Choosing N-representability conditions beyond P, Q and G: one C=S bond and one C–H σ bond of sulfine with its C–S–O angle at 85°

Sulfine (CH₂OS, SMILES C=S=O), with its C–S–O angle set to 85°. Bond lengths in Å: C–S 1.63; C–H4 1.07. We keep 6 electrons in 6 atom-centred combinations of RHF/6-31G orbitals, and freeze the other 26. They are 1 = sp(C→S), 2 = sp(S→C), 3 = sp(C→H4), 4 = s(H4), 5 = p(C), 6 = p(S).

H = Σ h_pq E_pq + ½ Σ (pq|rs)(E_pq E_rs − δ_qr E_ps), where E_pq = a_p†a_q + b_p†b_q, and a and b annihilate up and down electrons. Our bounds are for this finite model, defined by these rounded integrals, with h_pq = h_qp, (pq|rs) = (qp|rs) = (rs|pq) and all others zero. Repulsion integrals under 3 were replaced by their mean field. All energies are in millihartree.
h11 = −2942, h22 = −2406, h33 = −2774, h44 = −2071, h55 = −2531, h66 = −2062, h12 = −522, h13 = −151, h14 = −79, h23 = −45, h24 = −26, h34 = −421, h56 = −135
(11|11) = 785, (11|22) = 443, (11|33) = 638, (11|44) = 368, (11|55) = 573, (11|66) = 330, (22|22) = 607, (22|33) = 338, (22|44) = 243, (22|55) = 337, (22|66) = 477, (33|33) = 812, (33|44) = 500, (33|55) = 585, (33|66) = 268, (44|44) = 817, (44|55) = 362, (44|66) = 208, (55|55) = 562, (55|66) = 280, (66|66) = 494
(12|12) = 17, (13|13) = 63, (14|14) = 6, (15|15) = 60, (23|23) = 5, (25|25) = 4, (26|26) = 48, (34|34) = 14, (35|35) = 62, (45|45) = 4, (56|56) = 4
(11|12) = 35, (11|13) = 18, (11|14) = 25, (11|24) = −3, (11|34) = −21, (11|56) = 4, (22|12) = 37, (22|13) = 14, (22|14) = 13, (22|23) = −19, (22|24) = −8, (22|34) = −5, (22|56) = 7, (33|12) = 3, (33|13) = 22, (33|14) = 10, (33|23) = 19, (33|34) = 3, (33|56) = −5, (44|12) = 4, (44|13) = 21, (44|14) = −19, (44|23) = 13, (44|24) = −3, (44|34) = 25, (55|12) = 12, (55|13) = 5, (55|14) = 14, (55|23) = 8, (55|34) = −11, (66|12) = 11, (66|13) = 10, (66|14) = 9, (66|23) = −15, (66|24) = −5, (66|34) = −3
(12|13) = 5, (12|23) = −3, (12|56) = 5, (13|14) = −6, (13|23) = −4, (13|34) = 7, (14|34) = −3, (15|16) = 5, (15|25) = 6, (15|26) = 16, (15|35) = 28, (15|45) = 4, (16|26) = 3, (25|26) = 8, (25|35) = 5, (26|35) = 6, (26|36) = −3, (35|36) = −3, (35|45) = 3

How cheaply can we bound the energy E of the lowest singlet to within 0.7? The variational 2-RDM (two-electron reduced density matrix) lower bound, or bootstrap, is a semidefinite program. Its unknowns are the one- and two-body moments (expectation values), and it minimizes ⟨H⟩ under conditions that the true state meets. The moments that it finds, the minimizer, need not be those of any state. They can be taken real, and averaged over spin rotations and the changes of orbitals' signs that leave H unchanged. We start with the sum rules ⟨N⟩ = 6, ⟨E_pq N⟩ = 6⟨E_pq⟩ and ⟨S²⟩ = 0, and with ⟨O†O⟩ ≥ 0 for every O that removes two electrons (the P condition), adds two (Q) or moves one (G). At each step we try further conditions, going on to larger ones, up to a limit, if none gains much. We shortlist them by their results, and from that list keep the cheapest that meets the target, or else the cheapest that gains at least two thirds as much as the best.

For orbital 1, say, α1 = a1†a1, β1 = b1†b1, α1′ = 1 − α1, n1 = E11, m1 = 2 − n1, q1 = n1 − 1, S1 is its spin, and s1 projects on single occupation. A configuration lists the number of electrons in each orbital. The upper bound comes from a trial state, here the lowest singlet eigenvector, at −10677.27. Its main configurations, with their weights rounded down, are 111111 21.4%, 112011 9.9%, 021111 8.1%, 201111 8.0%, 111102 7.5%, 110211 5.5%. Numbers are computed in floating point unless they are called proved. Proved bounds are rounded outwards. Unproved energies and gains can be off by 1 in their last digit, as we round them so that they add up. Working uses the printed numbers, an expectation value given without working uses the unrounded moments, and a 0 may be a small number rounded.

Step 1. P, Q and G give −10682.24, which leaves a gap of 4.97. We show a few of the moments, rounded, in units of 10⁻⁴. We mostly pick ones that differ a lot from the trial state's, or that a test below depends on.
moment | meaning | trial state | minimizer
s4 | s(H4) singly occupied | 5750 | 5833
S3·S4 | spin correlation of sp(C→H4) and s(H4) | −4295 | −4366
S3·S5 | spin correlation of sp(C→H4) and p(C) | 160 | 259
S3·S6 | spin correlation of sp(C→H4) and p(S) | −170 | −265
E31 | an electron from sp(C→S) to sp(C→H4) | 150 | 149
E43n4 | an electron from sp(C→H4) to s(H4), times electrons in s(H4) | 4100 | 4074
E51E53 | electrons from sp(C→S) to p(C) and from sp(C→H4) to p(C) | −30 | −110
Against the trial state, the minimizer changes the terms of H that move no electrons by −8.6. Among the others, it saves most on moving an electron from sp(C→S) to sp(C→H4) (−0.6), then two electrons from sp(C→S) and sp(C→H4) to p(C) (−0.4), then a pair from sp(C→S) to sp(C→H4) (−0.3).

Erdahl's T1 condition is ⟨O†O + OO†⟩ ≥ 0 for any sum O of products of three annihilators. The three-body terms cancel. T2 is like T1, but for products of a creator followed by two annihilators. The negative eigenvalues of the whole T1 matrix, over spin orbitals, add up to −1180 in those units, with most weight on products of the orbitals 345 (7%), 346 (5%), 123 (4%) and 134 (4%). Those of T2 add up to −5591, led by 6†34 (3%), 5†34 (3%), 5†16 (2%) and 5†56 (2%).

To find the numbered tests, we scan thousands of simple inequalities at the minimizer, and pick a few that it breaks, favouring short ones with a large estimated gain. For contrast, we sometimes add one that it meets.

(1) An odd number of electrons in sp(C→H4), s(H4) and p(S) leaves a net spin. With Y = q3 + q4 − q6 and T = S3 + S4 + S6, Y + 2Tz is odd, so its square is at least 1, and averaging over rotations gives 3Y² + 4T² ≥ 3.
⟨Y²⟩ = ⟨3 − s3 − s4 − s6 + 2 q3q4 − 2 q3q6 − 2 q4q6⟩ = 30000 − 5825 − 5833 − 6590 + 2(−4167) − 2(377) − 2(−370) = 3404
⟨T²⟩ = ⟨¾ s3 + ¾ s4 + ¾ s6 + 2 S3·S4 + 2 S3·S6 + 2 S4·S6⟩ = ¾(5825) + ¾(5833) + ¾(6590) + 2(−4366) + 2(−265) + 2(247) = 4918
⟨3Y² + 4T² − 3⟩ = 3(3404) + 4(4918) − 30000 = −116, which is impossible. The trial state gives 138.

(2) This tests the amplitude for moving two electrons from sp(C→H4) and s(H4) to p(C) with the T1 operators u = a3a4b4, v = a3b3a4 and w = a4a5b5, writing (u,v) for ⟨u†v + vu†⟩.
(u,u) = ⟨α3α4β4 + α3′α4′β4′⟩ = ⟨½ − ½ s4 + ½ q3q4⟩ = 5000 − ½(5833) + ½(−4167) = 0
(v,v) = ⟨α3β3α4 + α3′β3′α4′⟩ = ⟨½ − ½ s3 + ½ q3q4⟩ = 5000 − ½(5825) + ½(−4167) = 4
(w,w) = ⟨α4α5β5 + α4′α5′β5′⟩ = ⟨½ − ½ s5 + ½ q4q5⟩ = 5000 − ½(6577) + ½(369) = 1896
(u,v) = ⟨b4†b3 − b4†b3α3 − b4†b3α4⟩ = ⟨−½ E43n4 + ½ E43m3⟩ = −½(4074) + ½(4075) = 0.5
(u,w) = ⟨−a5†b5†b4a3⟩ = ⟨−½ E53E54⟩ = −½(−232) = 116
(v,w) = ⟨a5†b5†b3a3⟩ = ⟨½ E53²⟩ = ½(−128) = −64
For O = 20u − 8v − w, (O,O) = 400(0) + 64(4) + 1896 − 320(0.5) − 40(116) + 16(−64) = −3672, which is impossible. The trial state gives 1761. Mixing in 3672/5433 ≈ 68% of the trial state would repair it, so alone it can close at most that much of the gap.

Braces limit O to some orbitals. Three sets in braces give the orbitals for each of O's three factors. We can ask that a few orbitals have a positive reduced density matrix, with only the electron numbers and spins that the other orbitals can complete. Its higher moments are new unknowns, shared with any other condition on those orbitals. The Brillouin conditions are ⟨[H, E_pq]⟩ = 0, which holds in any eigenstate.
A condition's cost is its number of Lagrange multipliers: one for an equation or inequality, and r(r + 1)/2 for each spin block with r rows, which makes 2034 for P, Q and G. Its least eigenvalue is that of its matrix at the current minimizer, in the moments' units, with a row for each distinct product of operators. Its gain is the rise in the bound when we add it and solve again. A density matrix has a row for each allowed state. Higher moments are chosen to make the least eigenvalue as large as possible, even where kept conditions share them.
To search for good orbitals for a type of condition, we estimate the gains of many choices, solve with up to three of the most promising, and list the best. Other candidates may just take the orbitals of a numbered test. In all we solve with 14 conditions, and list 7.
condition | cost | least eigenvalue | gain
(2) alone | 1 | – | 0.19
Brillouin conditions | 15 | – | 0.00
T2 on {1,2} | 39 | 7.9 | 0.00
(1) for every choice of orbitals | 60 | – | 0.09
density matrix of {3,4,6} | 105 | −1.4 | 0.81
T1 on {3}{1,2,4,5}{2,3,4,5} | 211 | −19 | 1.16
T1 on {1,2,3,4} | 220 | −28 | 1.10
Nothing comes from the Brillouin conditions, since P, Q and G are the same in any orbitals, so that no rotation of the minimizer can lower its energy. We keep the density matrix of {3,4,6}, and the gap falls to 4.16.

Step 2. The unit is now 10⁻⁵.
moment | meaning | trial state | minimizer
S2·S3 | spin correlation of sp(S→C) and sp(C→H4) | −868 | −1572
S2·S4 | spin correlation of sp(S→C) and s(H4) | 804 | 1506
S3·S4 | spin correlation of sp(C→H4) and s(H4) | −42952 | −43347
S3·S5 | spin correlation of sp(C→H4) and p(C) | 1600 | 1846
E31 | an electron from sp(C→S) to sp(C→H4) | 1505 | 1457

The negative eigenvalues of T1 add up to −10858, led by 345 (5%), 123 (5%), 134 (5%) and 124 (5%). Those of T2 add up to −50755, led by 5†16 (3%), 6†25 (2%), 6†34 (2%) and 5†56 (2%).

(3) X = −q3 − q4, or 2 less the electrons in sp(C→H4) and s(H4), takes integer values, so X² ≥ X.
⟨X⟩ = ⟨−q3 − q4⟩ = −12955 − (−13036) = 81
⟨X²⟩ = ⟨2 − s3 − s4 + 2 q3q4⟩ = 200000 − 57952 − 57976 + 2(−41967) = 138
⟨½X(X − 1)⟩ = ½(138) − ½(81) = 28.5, so it holds. The trial state gives 80.

(4) This tests the amplitude for moving two electrons from sp(C→H4) and s(H4) to p(C) and p(S) with the T1 operators u = a3a4b5, v = a5b5a6 and w = b3a4a5.
(u,u) = ⟨α3α4β5 + α3′α4′β5′⟩ = ⟨¼ + ¼ q3q4 + ¼ q3q5 + ¼ q4q5 + ⅓ S3·S4 − ⅓ S3·S5 − ⅓ S4·S5⟩ = 55
(v,v) = ⟨α5β5α6 + α5′β5′α6′⟩ = ⟨½ − ½ s5 + ½ q5q6⟩ = 76
(w,w) = ⟨β3α4α5 + β3′α4′α5′⟩ = ⟨¼ + ¼ q3q4 + ¼ q3q5 + ¼ q4q5 − ⅓ S3·S4 − ⅓ S3·S5 + ⅓ S4·S5⟩ = 27676
(u,v) = ⟨−a5†a6†a4a3⟩ = ⟨−⅙ E53E64 + ⅙ E63E54⟩ = −43
(u,w) = ⟨−a3†b5†b3a5⟩ = ⟨⅔ S3·S5⟩ = 1231
(v,w) = ⟨a6†b5†b3a4⟩ = ⟨⅓ E53E64 + ⅙ E63E54⟩ = 635
For O = 16u + 10v − w, (O,O) = 256(55) + 100(76) + 27676 + 320(−43) − 32(1231) − 20(635) = −16496, which is impossible. The trial state gives 25347. So alone it can close at most 16496/41843 ≈ 39% of the gap.

We solve with 16 conditions, and list 8.
condition | cost | least eigenvalue | gain
(4) alone | 1 | – | 0.09
(4) with any coefficients | 6 | −46 | 0.09
density matrix of {1,2} | 15 | −1.4 | 0.00
Brillouin conditions | 15 | – | 0.03
T2 on {1,2} | 39 | 86 | 0.00
T1 on {2,3}{1,2,4}{1,3,4} | 181 | −298 | 0.64
T1 on {3}{1,2,4,5}{2,3,4,5} | 211 | −156 | 0.49
T1 on {1,2,3,4} | 220 | −316 | 0.73
We keep T1 on {2,3}{1,2,4}{1,3,4}, and the gap falls to 3.52.

Step 3. The unit is now 10⁻⁴.
moment | meaning | trial state | minimizer
S1·S4 | spin correlation of sp(C→S) and s(H4) | −88 | −157
S2·S3 | spin correlation of sp(S→C) and sp(C→H4) | −87 | −158
S3·S4 | spin correlation of sp(C→H4) and s(H4) | −4295 | −4319
S3·S5 | spin correlation of sp(C→H4) and p(C) | 160 | 181
E31 | an electron from sp(C→S) to sp(C→H4) | 150 | 152

The negative eigenvalues of T1 add up to −758, led by 345 (10%), 126 (8%), 125 (7%) and 346 (6%). Those of T2 add up to −3509, led by 5†16 (4%), 6†25 (3%), 5†56 (3%) and 6†34 (3%).

(5) An odd number of electrons in sp(C→H4), s(H4) and p(C) leaves a net spin. With Y = q3 + q4 + q5 and T = S3 + S4 − S5, Y + 2Tz is odd, so 3Y² + 4T² ≥ 3.
⟨Y²⟩ = ⟨3 − s3 − s4 − s5 + 2 q3q4 + 2 q3q5 + 2 q4q5⟩ = 30000 − 5773 − 5777 − 6543 + 2(−4211) + 2(−403) + 2(368) = 3415
⟨T²⟩ = ⟨¾ s3 + ¾ s4 + ¾ s5 + 2 S3·S4 − 2 S3·S5 − 2 S4·S5⟩ = ¾(5773) + ¾(5777) + ¾(6543) + 2(−4319) − 2(181) − 2(−175) ≈ 4920
⟨3Y² + 4T² − 3⟩ = 3(3415) + 4(4920) − 30000 = −75, which is impossible. The trial state gives 231.

(6) This tests the spins and occupations of sp(C→H4), s(H4) and p(C) with the T1 operators u = a3a4b5, v = a5b5a6 and w = a3b4a5.
(u,u) = ⟨α3α4β5 + α3′α4′β5′⟩ = ⟨¼ + ¼ q3q4 + ¼ q3q5 + ¼ q4q5 + ⅓ S3·S4 − ⅓ S3·S5 − ⅓ S4·S5⟩ = −3, which is already impossible
(v,v) = ⟨α5β5α6 + α5′β5′α6′⟩ = ⟨½ − ½ s5 + ½ q5q6⟩ = 30
(w,w) = ⟨α3β4α5 + α3′β4′α5′⟩ = ⟨¼ + ¼ q3q4 + ¼ q3q5 + ¼ q4q5 − ⅓ S3·S4 + ⅓ S3·S5 − ⅓ S4·S5⟩ = 2997
(u,v) = ⟨−a5†a6†a4a3⟩ = ⟨−⅙ E53E64 + ⅙ E63E54⟩ = −3
(u,w) = ⟨−a4†b5†b4a5⟩ = ⟨⅔ S4·S5⟩ = −116
(v,w) = ⟨−a6†b5†b4a3⟩ = ⟨−⅙ E53E64 − ⅓ E63E54⟩ = −84
For O = 18u + 3v + w, (O,O) = 324(−3) + 9(30) + 2997 + 108(−3) + 36(−116) + 6(−84) = −2709, which is impossible. The trial state gives 2110. So alone it can close at most 2709/4819 ≈ 56% of the gap.

We solve with 20 conditions, and list 9.
condition | cost | least eigenvalue | gain
(6) alone | 1 | – | 0.27
Brillouin conditions | 15 | – | 0.01
T2 on {3,4}†{5}{3,4} | 46 | −12 | 0.06
(5) for every choice of orbitals | 60 | – | 0.03
density matrix of {3,4,5} | 105 | −1.4 | 0.37
T1 on {4,6}{3,4,5}{3,5,6} | 181 | −30 | 0.60
T1 on {3,4,5,6} | 220 | −31 | 0.63
T2 on {5,6}†{1,5}{2,5,6} | 308 | −18 | 0.20
T1 on {3,5}{3,4,6}{1,4,5,6} | 480 | −35 | 0.87
We keep T1 on {4,6}{3,4,5}{3,5,6}, and the gap falls to 2.92.

Step 4.
moment | meaning | trial state | minimizer
S1·S2 | spin correlation of sp(C→S) and sp(S→C) | −4157 | −4193
S1·S3 | spin correlation of sp(C→S) and sp(C→H4) | 82 | 105
S2·S4 | spin correlation of sp(S→C) and s(H4) | 80 | 105
E31 | an electron from sp(C→S) to sp(C→H4) | 150 | 176
E41E32 | electrons from sp(C→S) to s(H4) and from sp(S→C) to sp(C→H4) | 94 | 168
Against the trial state, the minimizer changes the terms of H that move no electrons by −4.46. Among the others, it saves most on moving an electron from sp(C→S) to sp(C→H4) (−0.86), then two electrons from sp(C→S) and sp(C→H4) to p(C) (−0.40), then an electron from sp(S→C) to sp(C→H4) (−0.39).

The negative eigenvalues of T1 add up to −500, led by 346 (10%), 125 (9%), 126 (9%) and 345 (8%). Those of T2 add up to −2256, led by 5†16 (4%), 6†25 (4%), 6†56 (2%) and 5†56 (2%).

(7) This tests the amplitude for moving two electrons from sp(C→S) and sp(S→C) to sp(C→H4) and s(H4) with the T1 operators u = a1a2a6 and v = a3a4a6.
(u,u) = ⟨α1α2α6 + α1′α2′α6′⟩ = ⟨¼ + ¼ q1q2 + ¼ q1q6 + ¼ q2q6 + ⅓ S1·S2 + ⅓ S1·S6 + ⅓ S2·S6⟩ = 0
(v,v) = ⟨α3α4α6 + α3′α4′α6′⟩ = ⟨¼ + ¼ q3q4 + ¼ q3q6 + ¼ q4q6 + ⅓ S3·S4 + ⅓ S3·S6 + ⅓ S4·S6⟩ = 1
(u,v) = ⟨a3†a4†a2a1⟩ = ⟨⅙ E31E42 − ⅙ E41E32⟩ = −4
For O = u + v, (O,O) = 0 + 1 + 2(−4) = −7, which is impossible. The trial state gives 3.5. So alone it can close at most 7/10.5 ≈ 67% of the gap.

Doublet or quartet limits O to that spin. Three-positivity is ⟨O†O⟩ ≥ 0 for every O with terms of degree one and three, with the three-body moments as new unknowns. A triangle inequality says that the probabilities of an occupation pattern on three spin orbitals and of its opposite have a nonnegative sum.
We solve with 26 conditions, and list 12. From a long list like this one we also drop some at random, but never the best of all.
condition | cost | least eigenvalue | gain
(7) alone | 1 | – | 0.08
Brillouin conditions | 15 | – | 0.02
T1 on {6}{1,3}{2,4} | 46 | −5.9 | 0.14
density matrix of {2,3,4} | 105 | −0.44 | 0.19
T1 on {3,4}{5,6}{1,3,4} | 157 | −9.7 | 0.27
T1 on {1,3,4,5} | 220 | −3.5 | 0.13
all triangle inequalities | 440 | 0.01 | 0.00
T1 on {3,5}{3,4,6}{1,4,5,6} | 480 | −7.9 | 0.27
density matrix of {1,2,3,4} | 860 | −0.51 | 1.03
T1 on {1,2,3,4,5} | 875 | −8.3 | 0.54
three-positivity on {1,3,4} | 1094 | −1.9 | 0.14
quartet T2 on {1,2,3,4,6}†{1,3,5,6}{2,3,5,6} | 1275 | −14 | 0.48
We keep the density matrix of {1,2,3,4}, and the gap falls to 1.89.

Step 5.
moment | meaning | trial state | minimizer
s5 | p(C) singly occupied | 6517 | 6590
s6 | p(S) singly occupied | 6517 | 6593
S5·S6 | spin correlation of p(C) and p(S) | −4862 | −4921
E31 | an electron from sp(C→S) to sp(C→H4) | 150 | 158
E51E53 | electrons from sp(C→S) to p(C) and from sp(C→H4) to p(C) | −30 | −64

The negative eigenvalues of T1 add up to −245, led by 166 (11%), 255 (9%), 126 (7%) and 566 (6%). Those of T2 add up to −1202, led by 5†16 (7%), 6†25 (6%), 5†56 (5%) and 6†56 (4%).

We solve with 16 conditions, and list 8.
condition | cost | least eigenvalue | gain
Brillouin conditions | 15 | – | 0.01
T2 on {1,2,3,4}†{5,6}{5,6} | 146 | −16 | 0.14
T1 on {1,2,5,6} | 220 | −19 | 0.21
T1 on {5,6}{1,3,6}{2,3,5,6} | 423 | −19 | 0.31
all triangle inequalities | 440 | 2.7 | 0.00
density matrix of {2,3,5,6} | 860 | −0.43 | 1.03
T1 on {1,2,3,4,5} | 875 | −1.5 | 0.06
three-positivity on {2,5,6} | 1094 | −5.7 | 0.08
The last addition has cut the gain of T1 on {1,2,3,4,5} from 0.54 to 0.06. We keep the density matrix of {2,3,5,6}, and the gap falls to 0.86.

Step 6. The unit is now 10⁻⁵.
moment | meaning | trial state | minimizer
q2q6 | excess electrons in sp(S→C) times excess electrons in p(S) | −7401 | −7512
S1·S2 | spin correlation of sp(C→S) and sp(S→C) | −41567 | −41790
S1·S4 | spin correlation of sp(C→S) and s(H4) | −876 | −949
E31 | an electron from sp(C→S) to sp(C→H4) | 1505 | 1602
E51E53 | electrons from sp(C→S) to p(C) and from sp(C→H4) to p(C) | −297 | −604

The negative eigenvalues of T1 add up to −2272, led by 345 (11%), 126 (10%), 356 (6%) and 256 (6%). Those of T2 add up to −10125, led by 5†16 (5%), 5†56 (4%), 6†56 (3%) and 6†34 (3%).

(8) This tests the amplitude for moving two electrons from sp(C→S) and sp(S→C) to sp(C→H4) and s(H4) with the T1 operators u = a1a2a6, v = a3a4a6 and w = a1a2a5.
(u,u) = ⟨α1α2α6 + α1′α2′α6′⟩ = ⟨¼ + ¼ q1q2 + ¼ q1q6 + ¼ q2q6 + ⅓ S1·S2 + ⅓ S1·S6 + ⅓ S2·S6⟩ = 1
(v,v) = ⟨α3α4α6 + α3′α4′α6′⟩ = ⟨¼ + ¼ q3q4 + ¼ q3q6 + ¼ q4q6 + ⅓ S3·S4 + ⅓ S3·S6 + ⅓ S4·S6⟩ = 85
(w,w) = ⟨α1α2α5 + α1′α2′α5′⟩ = ⟨¼ + ¼ q1q2 + ¼ q1q5 + ¼ q2q5 + ⅓ S1·S2 + ⅓ S1·S5 + ⅓ S2·S5⟩ = 85
(u,v) = ⟨a3†a4†a2a1⟩ = ⟨⅙ E31E42 − ⅙ E41E32⟩ = −26
(u,w) = ⟨−a6†a5 + a6†a5α1 + a6†a5α2⟩ = ⟨−⅙ E65 + ⅙ E65q1 + ⅙ E65q2 − ⅙ E15E61 − ⅙ E25E62⟩ = −7
(v,w) = 0
For O = 11u + 3v + w, (O,O) = 121(1) + 9(85) + 85 + 66(−26) + 22(−7) + 6(0) = −899, which is impossible. The trial state gives 2882.

We solve with 20 conditions, and list 11.
condition | cost | least eigenvalue | gain
(8) with any coefficients | 6 | −7.1 | 0.01
T2 on {1,2,3,4}†{5,6}{5,6} | 146 | −86 | 0.02
T1 on {1,3}{2,4}{5,6} | 172 | −23 | 0.02
T1 on {1,5}{3,5}{2,4,5,6} | 380 | −113 | 0.09
T1 on {5,6}{1,3,6}{2,3,5,6} | 423 | −36 | 0.03
T2 on {1,2,3} | 423 | 101 | 0.00
all triangle inequalities | 440 | 0.55 | 0.00
T1 on {1,2,3,5,6} | 875 | −116 | 0.10
quartet T2 on {2,3,4,5}†{1,3,4,5,6}{2,3,4,5,6} | 1830 | −139 | 0.18
all of T1 | 2695 | −186 | 0.38
T2 on {1,2,3,4,5,6}†{5,6}{1,2,5,6} | 3093 | −140 | 0.13
We keep quartet T2 on {2,3,4,5}†{1,3,4,5,6}{2,3,4,5,6}, and the gap falls to 0.68.

T2′ extends T2 by letting each of its two squares add its own single annihilators, on any of the same orbitals, to O.
These six additions cost 4017, and meet the target. Leaving out each addition in turn would lose 0.01, 0.00, 0.00, 0.95, 0.64 and 0.18. So T1 on {2,3}{1,2,4}{1,3,4}, the costliest that the target can spare, could now be dropped, which would save 181 and leave a gap of 0.68. For comparison, P, Q and G would leave 1.02 with all of T1 at a cost of 2695, or 0.14 with all of T2′ at a cost of 30201.

For the conditions that we kept, the Lagrange multipliers write H as a constant plus terms with nonnegative expectation values (a sum-of-squares certificate, too long to print). Rounding them and the trial state, checking in exact arithmetic and rounding the result outwards proves −10677.96 ≤ E ≤ −10677.27.
Evaluating the certificate in the trial state shows where the remaining gap is, rounded so as to add up: 0.02 in P, 0.03 in Q, 0.36 in G, 0.01 in the density matrix of {3,4,6}, 0.02 in T1 on {4,6}{3,4,5}{3,5,6}, 0.09 in the density matrix of {1,2,3,4}, 0.03 in the density matrix of {2,3,5,6} and 0.12 in quartet T2 on {2,3,4,5}†{1,3,4,5,6}{2,3,4,5,6}. The other condition has under 0.01.